Making a bootstrap see the offset charge of a Cooper-pair box with Josephson energy −0.5 cos φ + 0.25 cos 2φ − 3 sin 4φ

An island has H = 4(n − g)² + V in units of e²/2C, with V = −0.5 cos φ + 0.25 cos 2φ − 3 sin 4φ and offset charge g = 0.5. The phase has period 2π, and n = −i d/dφ counts Cooper pairs, with no cut-off. Bound the ground energy E₀.

Bounds, including those on the charging energy, ε and the shift, are rounded outwards (lower ones down, upper ones up). Gaps and percentages come from the printed numbers.

The charging energy is 4n² − 4n + 1. With u = exp(iφ), n − g has the same commutators as n, so squares alone can't prove more than the ground energy at g = 0. But charges are integers, which makes P = n(n − 1) nonnegative.

Subtracting
  1.2n(n − 1)
leaves the charging energy 2.8n² − 2.8n + 1, which is at least 0.3 for all real n. Its offset can only raise the energy, so E₀ ≥ 0.3 + min ε, where ε is the local energy of any exp F under 2.8n² + V. Take
  F = 0.13 cos φ − 0.03 cos 2φ + 0.07 sin 4φ
  ∂F = −0.13 sin φ + 0.06 sin 2φ + 0.28 cos 4φ
  ε = −0.13846 − 0.11416 cos φ − 0.06234 cos 2φ + 0.04704 sin 2φ − 0.02184 cos 3φ − 0.10192 sin 3φ + 0.00504 cos 4φ + 0.136 sin 4φ + 0.10192 sin 5φ − 0.04704 sin 6φ − 0.10976 cos 8φ
A sum of squares proves ε ≥ −0.47, so E₀ ≥ −0.17.

Level L imposes ⟨O†O⟩ ≥ 0 on products of up to L of V's exponentials, or up to L − 1 and one charge, and ⟨O†PO⟩ ≥ 0 on products of up to L − 1. The duals are checked exactly. The gap is the distance to the best upper bound, relative to the shift E₀(g) − E₀(0) ≈ 0.775.

L | free moments | lower bound without P | with P | gap | seconds
1 | 22 | −0.28 | 0.05 | 0.80 | 0.02
2 | 68 | −0.103 | 0.628 | 0.058 | 0.4
3 | 116 | −0.1020 | 0.6621 | 0.014 | 3
4 | 164 | −0.1020 | 0.6629 | 0.013 | 10
5 | 212 | −0.1020 | 0.6630 | 0.012 | 34

A trial state with |n| ≤ 30 gives E₀ ≤ 0.6726. At g = 0, the last bound without P and a similar trial state put E₀(0) in [−0.1020, −0.1019], so the shift lies in [0.7649, 0.7746]. At level 2 the heaviest term with P is about 2.0 O†PO, with O ≈ −0.8 + i, rounded to tenths and without any smaller terms.

kept at level 3 (selected cases) | lower bound | part of the full gain
no P | −0.1020 | 0%
only ⟨P⟩ ≥ 0 | 0.3726 | 62.1%
⟨O†PO⟩ with up to one exponential | 0.6303 | 95.8%
everything | 0.6621 | 100%

The last optimum without P has ⟨n⟩ = g and ⟨n(n − 1)⟩ = −0.22, which no integer charge allows.

As the offset varies:

g | E₀, from level 3 and a trial state
0.1 | [−0.063395, −0.063393]
0.2 | [0.051753, 0.051756]
0.3 | [0.240334, 0.240340]
0.4 | [0.488014, 0.488053]